Bottom of the lowest band, from local energies, in a hexagonal lattice with space group P3̄1m

A particle in the infinite continuum has H = −∇² + V, where

V = 1.5 C₁ + C₂
C₁ = cos x + cos y + cos(x − y)
C₂ = cos(2x − y + z) + cos(x − 2y − z) + cos(x + y − z)

The coordinates are the phases bᵢ·r of the cell's reciprocal basis, so ∇² = ∂x² + ∂x∂y + ∂y² + 0.25∂z², with energies in units of ħ²b₁²/2m. Reciprocal vectors G = (h, j, l) have integer entries, and |G|² = h² + hj + j² + 0.25l². Bound the least energy E₀, which is measured from V's mean.

Bounds are rounded outwards (lower ones down, upper ones up). Percentages come from the printed numbers.

Term by term V ≥ −(1.5×3 + 1×3) = −7.5, and subdividing the cell proves V ≥ v = −5.26. To improve on E₀ ≥ −5.26, write H = (∇ + ∇S)†·(∇ + ∇S) + ε, with S real and periodic. Here ε = V + ∇²S − |∇S|² is the local energy of exp(−S). The first term is nonnegative and annihilates exp(−S), so min ε ≤ E₀ ≤ max ε (Barta).

Build S from C₁ and C₂. Each symmetrized wave C below has −∇²C = tC, so its coefficient in ∇Cᵢ·∇Cⱼ is that in CᵢCⱼ times (tᵢ + tⱼ − t)/2.

wave | t | size at most
C₁ | 1 | 3
C₂ | 3.25 | 3
C₃ = [cos x + cos y + cos(x − y)] cos z | 1.25 | 3
C₄ = cos(2x − y) + cos(x − 2y) + cos(x + y) | 3 | 3
C₅ = cos 2x + cos 2y + cos(2x − 2y) | 4 | 3
C₆ = cos(2x − y − 2z) + cos(x − 2y + 2z) + cos(x + y + 2z) | 4 | 3
C₇ = [cos 2x + cos 2y + cos(2x − 2y)] cos z | 4.25 | 3
C₈ = cos(3x − 2y + z) + cos(3x − y + z) + cos(2x − 3y − z) + cos(2x + y − z) + cos(x − 3y − z) + cos(x + 2y − z) | 7.25 | 6
C₉ = cos 3x + cos 3y + cos(3x − 3y) | 9 | 3
C₁₀ = cos(4x − 2y + 2z) + cos(2x − 4y − 2z) + cos(2x + 2y − 2z) | 13 | 3

C₁² = 3/2 + C₁ + C₄ + (1/2) C₅, so |∇C₁|² = 3/2 + (1/2) C₁ − (1/2) C₄ − (1/2) C₅
C₁C₂ = C₃ + C₇ + (1/2) C₈, so ∇C₁·∇C₂ = (3/2) C₃ − (3/4) C₈
C₂² = 3/2 + C₆ + C₉ + (1/2) C₁₀, so |∇C₂|² = 39/8 + (5/4) C₆ − (5/4) C₉ − (13/8) C₁₀

For S = s₁C₁ + s₂C₂, ε has mean −1.5 s₁² − 4.875 s₂², and its terms include C₁ times 1.5 − s₁ − 0.5 s₁² and C₂ times 1 − 3.25 s₂.

The coefficients 1.5 and 4/13 would make ∇²S cancel V. Tuned for a term-by-term estimate, S = 0.28 C₂ gives
ε = −0.3822 + 1.5 C₁ + 0.09 C₂ − 0.098 C₆ + 0.098 C₉ + 0.1274 C₁₀.
The waves add up to at most 5.741 in size, so E₀ ≥ −6.13, which is no better than v.

Tuned for the true minimum, S = 0.34 C₁ + 0.24 C₂ gives
ε = −0.4542 + 1.1022 C₁ + 0.22 C₂ − 0.2448 C₃ + 0.0578 C₄ + 0.0578 C₅ − 0.072 C₆ + 0.1224 C₈ + 0.072 C₉ + 0.0936 C₁₀.
At (π, π/2, π), ε ≈ −2.50, and subdivision proves −2.67 ≤ ε ≤ 4.2 everywhere.

Since min ε is concave in S, it can be maximized numerically, and then proved by subdivision. The listed waves join S in order of their terms' sizes in the last ε above. The shortfall is measured from the upper end of −1.9124 ≤ E₀ ≤ −1.9123, which Ritz's method and a Schur complement give in 586 fully symmetric functions (the ground state is positive, so it has that symmetry).

waves in S | rounded coefficients of C₁, C₂ | E₀ ≥ | relative shortfall | time
C₁ and C₂ | 0.33, 0.24 | −2.67 | 40% | 0.1 s
+ C₃, C₈ | 0.43, 0.23 | −2.29 | 20% | 1.3 s
+ C₆, C₉, C₁₀ | 0.32, 0.27 | −2.26 | 18% | 3.0 s
+ C₄, C₅, C₇ | 0.41, 0.18 | −2.21 | 16% | 5.2 s
+ 10 more from the previous row's ε | 0.80, 0.19 | −2.012 | 5.2% | 0.8 s
+ 20 more from the previous row's ε | 0.82, 0.23 | −1.942 | 1.6% | 2.1 s

The dual of the first row minimizes the energy over densities subject only to the uncertainty relation ⟨−∇²⟩ ≥ (1/4) ⟨C₁⟩²/⟨3/2 + (1/2) C₁ − (1/2) C₄ − (1/2) C₅⟩ and those for other mixtures of C₁ and C₂. These means are uncertified:

mean of | relaxed density | ground state
C₁ | −1.2 | −1.2
C₂ | −1.7 | −1.3
−∇² | 0.85 | 1.2

Second-order perturbation theory gives −1.5²×(3/2)/1 − 1²×(3/2)/3.25 ≈ −3.837, which is provably too low, by about 101% of |E₀|.